Lehmann's and Ritz's bounds from two functions for a quadratic-plus-quartic potential in four dimensions

(a) A particle in four dimensions has H = −∇² + V with V = r⁴/10 + 9r² (ħ²/2m = 1). E₀ < E₁ < … are its levels with angular momentum ℓ = 2. Enclose E₀ and E₁ with 2 × 2 matrices.
(b) As in (a), with V = 2r⁴ + 9r².

Bounds, including those on roots, are rounded outwards (lower ones down, upper ones up). Percentage gaps come from the rounded numbers as printed.

(a) Writing ψ = r²Yf(r), with Y a spherical harmonic, makes f a radial function in 8 dimensions, with ∇²f = f″ + 7f′/r and weight r⁷.

The harmonic potential V₀ = 9r² has levels eₙ = 3(4n + 8). Since
  V − V₀ = r⁴/10 ≥ 0
min–max gives E₂ ≥ 48.

Put K = H − 48, and take χ₁ = φ = e^(−3r²/2) and χ₂ = r²φ. Then Kχ₁ = (r⁴/10 − 24)φ and Kχ₂ = (r⁶/10 − 12r² − 16)φ. Averaging over the normalized φ², ⟨rⁿ⁺²⟩/⟨rⁿ⟩ = (n + 8)/6, so ⟨r²⟩ = 4/3, ⟨r⁴⟩ = 20/9, ⟨r⁶⟩ = 40/9, ⟨r⁸⟩ = 280/27, ⟨r¹⁰⟩ = 2240/81 and ⟨r¹²⟩ = 2240/27. Then
  A₁₁ = (χ₁, Kχ₁) = ⟨r⁴/10 − 24⟩ = 2/9 − 24 = −214/9
  A₁₂ = (χ₁, Kχ₂) = ⟨r⁶/10 − 12r² − 16⟩ = 4/9 − 16 − 16 = −284/9
  A₂₂ = (χ₂, Kχ₂) = ⟨r⁸/10 − 12r⁴ − 16r²⟩ = 28/27 − 80/3 − 64/3 = −1268/27
  B₁₁ = (Kχ₁, Kχ₁) = ⟨r⁸/100 − 24r⁴/5 + 576⟩ = 14/135 − 32/3 + 576 = 76334/135
  B₁₂ = (Kχ₁, Kχ₂) = ⟨r¹⁰/100 − 18r⁶/5 − 8r⁴/5 + 288r² + 384⟩ = 112/405 − 16 − 32/9 + 384 + 384 = 303232/405
  B₂₂ = (Kχ₂, Kχ₂) = ⟨r¹²/100 − 12r⁸/5 − 16r⁶/5 + 144r⁴ + 384r² + 256⟩ = 112/135 − 224/9 − 128/9 + 320 + 512 + 256 = 141712/135
and the overlaps are S = [[1, 4/3], [4/3, 20/9]]. A is negative definite, with determinant 29384/243.

Write E = 48 − s. Ritz's det(A + sS) = 0 is 27s² − 951s + 7346 = 0, with roots of at least 23.78178 and 11.440441. Lehmann's det(B + sA) = 0 is 2479275s² − 87383475s + 675918556 = 0, with roots of at most 23.78194 and 11.463637. The latter is Ritz's method for 1/K on the vectors Kχ, and gives lower bounds on E₀ and E₁, since K has no third negative level.

So 24.218060 ≤ E₀ ≤ 24.218220 and 36.536363 ≤ E₁ ≤ 36.559559, gaps of 0.0013% and 0.19% of the numerical spacing. The uncertified numerical values are 24.2180668 and 36.5395403.

(b) The harmonic potential V₀ = 16r² has levels eₙ = 4(4n + 8). Since
  V − V₀ + 49/8 = 2r⁴ − 7r² + 49/8 = 2(r² − 7/4)² ≥ 0
min–max gives E₂ ≥ 64 − 49/8 = 463/8.

Put K = H − 463/8, and take χ₁ = φ = e^(−2r²) and χ₂ = r²φ. Then Kχ₁ = (2r⁴ − 7r² − 207/8)φ and Kχ₂ = (2r⁶ − 7r⁴ − 79r²/8 − 16)φ. Averaging over the normalized φ², ⟨rⁿ⁺²⟩/⟨rⁿ⟩ = (n + 8)/8, so ⟨r²⟩ = 1, ⟨r⁴⟩ = 5/4, ⟨r⁶⟩ = 15/8, ⟨r⁸⟩ = 105/32, ⟨r¹⁰⟩ = 105/16 and ⟨r¹²⟩ = 945/64. Then
  A₁₁ = (χ₁, Kχ₁) = ⟨2r⁴ − 7r² − 207/8⟩ = 5/2 − 7 − 207/8 = −243/8
  A₁₂ = (χ₁, Kχ₂) = ⟨2r⁶ − 7r⁴ − 79r²/8 − 16⟩ = 15/4 − 35/4 − 79/8 − 16 = −247/8
  A₂₂ = (χ₂, Kχ₂) = ⟨2r⁸ − 7r⁶ − 79r⁴/8 − 16r²⟩ = 105/16 − 105/8 − 395/32 − 16 = −1117/32
  B₁₁ = (Kχ₁, Kχ₁) = ⟨4r⁸ − 28r⁶ − 109r⁴/2 + 1449r²/4 + 42849/64⟩ = 105/8 − 105/2 − 545/8 + 1449/4 + 42849/64 = 59153/64
  B₁₂ = (Kχ₁, Kχ₂) = ⟨4r¹⁰ − 28r⁸ − 45r⁶/2 + 873r⁴/4 + 23521r²/64 + 414⟩ = 105/4 − 735/8 − 675/16 + 4365/16 + 23521/64 + 414 = 60577/64
  B₂₂ = (Kχ₂, Kχ₂) = ⟨4r¹² − 28r¹⁰ + 19r⁸/2 + 297r⁶/4 + 20577r⁴/64 + 316r² + 256⟩ = 945/16 − 735/4 + 1995/64 + 4455/32 + 102885/256 + 316 + 256 = 261017/256
and the overlaps are S = [[1, 1], [1, 5/4]]. A is negative definite, with determinant 27395/256.

Write E = 463/8 − s. Ritz's det(A + sS) = 0 is 64s² − 2848s + 27395 = 0, with roots of at least 30.4363 and 14.0636. Lehmann's det(B + sA) = 0 is 350656s² − 15681408s + 152329377 = 0, with roots of at most 30.4572 and 14.2631.

So 27.4178 ≤ E₀ ≤ 27.4387 and 43.6119 ≤ E₁ ≤ 43.8114, gaps of 0.13% and 1.2% of the numerical spacing. The uncertified numerical values are 27.42030 and 43.73325.